Ground-state bootstrap of three coupled Kerr oscillators with two-photon driving

Bosonic modes a, b and c have, with no cut-off on the number of quanta,
  H = a†²a² − a†a + 0.25(a†² + a²) + 2b†²b² + b†b − 0.5(b†² + b²) + c†²c² − (c†² + c²) + (a†b + b†a) − 2(a†b†c + c†ab).
Bound its lowest eigenvalue E₀ on both sides.

Bounds, including derived ones, are rounded outwards (lower ones down, upper ones up). Widths and growth factors come from the printed numbers.

Means are taken in a ground state, averaged over (a, b) → (−a, −b) and complex conjugation, so they are real. The equations of motion are
  [a, H] = 2a†a² − 2b†c + 0.5a† − a + b
  [b, H] = 4b†b² − 2a†c + a − b† + b
  [c, H] = 2c†c² − 2ab − 2c†
Stationarity, ⟨[O, H]⟩ = 0, gives
  O = c: 2⟨c†c²⟩ − 2⟨ab⟩ − 2⟨c⟩ = 0
  O = a²: 4⟨a†a³⟩ − 4⟨b†ac⟩ + ⟨a†a⟩ + 2⟨ab⟩ + 0.5 = 0
  O = a†b: −2⟨a†b†a²⟩ + 4⟨b†²ab⟩ − 2⟨c†a²⟩ + 2⟨c†b²⟩ + ⟨a†a⟩ − 1.5⟨ab⟩ + 2⟨b†a⟩ − ⟨b†b⟩ = 0
  O = ab: 2⟨a†a²b⟩ + 4⟨b†ab²⟩ − 2⟨a†ac⟩ − 2⟨b†bc⟩ + ⟨a²⟩ − 0.5⟨b†a⟩ + ⟨b²⟩ − 2⟨c⟩ = 0
  O = b²: 8⟨b†b³⟩ − 4⟨b†c†a⟩ + 2⟨ab⟩ + 6⟨b²⟩ − 2⟨b†b⟩ − 1 = 0
No operator lowers the ground energy, so ⟨O†[H, O]⟩ ≥ 0:
  O = a: −2⟨a†²a²⟩ + 2⟨c†ab⟩ − 0.5⟨a²⟩ + ⟨a†a⟩ − ⟨b†a⟩ ≥ 0
  O = a†: 2⟨a†²a²⟩ − 2⟨c†ab⟩ + 0.5⟨a²⟩ + 3⟨a†a⟩ + ⟨b†a⟩ − 1 ≥ 0
  O = b: −4⟨b†²b²⟩ + 2⟨c†ab⟩ − ⟨b†a⟩ + ⟨b²⟩ − ⟨b†b⟩ ≥ 0
  O = b†: 4⟨b†²b²⟩ − 2⟨c†ab⟩ + ⟨b†a⟩ − ⟨b²⟩ + 9⟨b†b⟩ + 1 ≥ 0
  O = a†a: 2⟨c†ab⟩ − ⟨a²⟩ − ⟨b†a⟩ ≥ 0
  O = a†b: 2⟨a†²b†a²b⟩ − 4⟨a†b†²ab²⟩ + 2⟨a†c†a²b⟩ − 2⟨b†c†ab²⟩ − ⟨a†b†a²⟩ + 0.5⟨b†a²b⟩ + ⟨a†ab²⟩ + 2⟨a†b†ab⟩ + ⟨b†²ab⟩ − 4⟨b†²b²⟩ + 4⟨c†ab⟩ − ⟨b†a⟩ + ⟨b²⟩ − 2⟨b†b⟩ ≥ 0

By themselves, squares O†O with O above degree 2 add nothing, since their leading terms can't cancel. They count in the rows that impose both ⟨O†O⟩ ≥ 0 and ⟨O†[H, O]⟩ ≥ 0. The table has the least and greatest ⟨H⟩ that the constraints allow, for all O up to a degree, from exactly checked semidefinite duals. The width between them is relative to 2.20, the best upper bound's gain over the best coherent state, whose energy is about −6.035.

constraints | free moments | lower | upper | width | seconds
squares only | 59 | −9.64 | none | — | 0.1
both, degree 2 | 111 | −9.62 | −1.12 | 3.9 | 0.5
both, degree 3 | 412 | −8.38 | −3.76 | 2.1 | 36

A trial state with 18 oscillator states a mode gives E₀ ≤ −8.23. With constraints left out at degree 3, each bound's distance from the opposite end of the best interval, [−8.38, −8.23], grows by the factor in brackets:

restriction | lower | upper
O above degree 2 only annihilates | −9.56 (×8.9) | −1.21 (×1.6)
O above degree 2 has at most one creation operator | −8.59 (×2.4) | −1.69 (×1.4)
no O above degree 2 mixes modes | −9.45 (×8.1) | −1.35 (×1.5)
⟨O†[H, O]⟩ ≥ 0 only to degree 2, stationarity kept | −8.43 (×1.3) | −1.83 (×1.4)
⟨O†O⟩ only to degree 2 | −9.60 (×9.1) | −2.00 (×1.4)

With ⟨H⟩ at most the trial state's energy, the constraints bound other means, beside uncertified values.

mean of | certified at degree 3 | an optimum with squares only
a†a | [2.01, 2.45] | 2.52
b†b | [1.14, 1.46] | 1.52
c†c | [2.14, 2.45] | 2.44
a†²a² | [2.9, 4.6] | 4.09
a†² + a² | [−3.3, 2.8] | −0.81
a†b + b†a | [−2.94, −2.16] | −2.84
a†b† + ab | [−3.7, 3.2] | −0.031
a†b†ab | [2.90, 3.69] | 3.65

The best coherent state, rounded to a = −1.3, b = 1.1 and c = −1.4, gives E₀ ≤ −6.007. The ratio ⟨a†²a²⟩/⟨a†a⟩² is in [0.48, 1.14], which doesn't decide between bunching and antibunching.